A waveguide of width 3 with two bulges

x | 0 | 2 | 5 | 7 | 11 | 15 | 17 | 23
ceiling | 3 | 4 | 4 | 3 | 2 | 3 | 5 | 3
floor | 0 | 0 | 0 | 0 | 0 | 0 | 0 | 0

Two hard walls run straight between these heights, and level beyond them. Bound the eigenvalues λₙ of −∇² below the continuum.

Bounds are rounded outwards (lower ones down, upper ones up), and all levels with the potential V are rounded down. Gaps and percentages come from the printed numbers.

The continuum's edge is π²/9 = 1.096623. A cross-section of width w costs at least V = π²/w², so the lowest level of −f″ + Vf is a lower bound. Trial states f(x) times the local transverse ground state instead see W = V + (π²(a² + ab + b²)/3 + (a − b)²/4)/w², where a and b are the floor's and ceiling's slopes. So every level of −f″ + Wf is an upper bound (Born–Huang).

x | w | a, b | Ww²
0 to 2 | 3 to 4 | 0, 1/2 | 13π²/12 + 1/16 = 10.75
2 to 5 | 4 | 0, 0 | π² = 9.870
5 to 7 | 4 to 3 | 0, −1/2 | 13π²/12 + 1/16 = 10.75
7 to 11 | 3 to 2 | 0, −1/4 | 49π²/48 + 1/64 = 10.09
11 to 15 | 2 to 3 | 0, 1/4 | 49π²/48 + 1/64 = 10.09
15 to 17 | 3 to 5 | 0, 1 | 4π²/3 + 1/4 = 13.41
17 to 23 | 5 to 3 | 0, −1/3 | 28π²/27 + 1/36 = 10.26

At the energy edge − κ², the solution that decays on the left starts with f′/f = κ. By Sturm, a level lies lower exactly if f has a node or ends with f′/f < −κ. In unit steps, integrate with each step's least V at κ = 0.72, and with its largest W at κ = 0.56. The integration carries unrounded values.

to x | w there | least V | f′/f | largest W | f′/f
1 | 7/2 | 0.806 | 0.558 | 1.195 | 0.618
2 | 4 | 0.617 | 0.384 | 0.878 | 0.444
3 | 4 | 0.617 | 0.306 | 0.617 | 0.182
4 | 4 | 0.617 | 0.264 | 0.617 | 0.005
5 | 4 | 0.617 | 0.240 | 0.617 | −0.170
6 | 7/2 | 0.617 | 0.225 | 0.878 | −0.093
7 | 3 | 0.806 | 0.361 | 1.195 | 0.294
8 | 11/4 | 1.097 | 0.615 | 1.334 | 0.610
9 | 5/2 | 1.305 | 0.804 | 1.615 | 0.855
10 | 9/4 | 1.579 | 0.971 | 1.993 | 1.070
11 | 2 | 1.950 | 1.150 | 2.523 | 1.299
12 | 9/4 | 1.950 | 1.169 | 2.523 | 1.318
13 | 5/2 | 1.579 | 1.022 | 1.993 | 1.122
14 | 11/4 | 1.305 | 0.881 | 1.615 | 0.943
15 | 3 | 1.097 | 0.755 | 1.334 | 0.784
16 | 4 | 0.617 | 0.454 | 1.490 | 0.830
17 | 5 | 0.395 | 0.174 | 0.838 | 0.487
18 | 14/3 | 0.395 | −0.018 | 0.471 | 0.089
19 | 13/3 | 0.453 | −0.151 | 0.547 | −0.153
20 | 4 | 0.526 | −0.242 | 0.641 | −0.359
21 | 11/3 | 0.617 | −0.268 | 0.763 | −0.593
22 | 10/3 | 0.734 | −0.160 | 0.924 | −1.059
23 | 3 | 0.888 | 0.142 | 1.140 | −14.3

The first ends above −0.72 with no node, so no level is below 0.5782. The second ends below −0.56, so λ₁ ≤ 0.7831. These and finer steps give these levels, where with V only the first is a bound:

step | levels with V | with W
1 | 0.5915, 0.7408, 0.9376, 1.0433 | 0.7740, 0.8388
1/4 | 0.6304, 0.7636, 0.9924, 1.0855 | 0.7156, 0.8044, 1.0863
1/32 | 0.6435, 0.7713, 1.0095, 1.09435 | 0.7009, 0.7959, 1.0724

Cutting off a lead 1.5 widths down with a Robin wall of coefficient κ leaves a tail that costs at least its threshold minus κ². So λₙ is at least the smaller of that and the cut region's n-th level, which finite elements bound by Lehmann–Goerisch. The same functions, with tails that decay at the rate κ, give upper bounds. Binding is the edge minus the upper bound.

n | κ | lower | upper | binding/edge | gap/binding
1 | 0.6437 | 0.682175 | 0.682176 | 37.8% | 0.00024%
2 | 0.5537 | 0.789893 | 0.789894 | 28.0% | 0.00033%
3 | 0.2107 | 1.05218 | 1.05219 | 4.05% | 0.023%

Neumann cuts at x = 0 and 23 leave level 4 at or above 1.125, so exactly three levels lie below the edge. Of the binding energies of the first three, in steps of 1/32, V gives 109%, 106% and 196%, and W gives 95%, 98% and 55%. The stepped V also has one spurious level.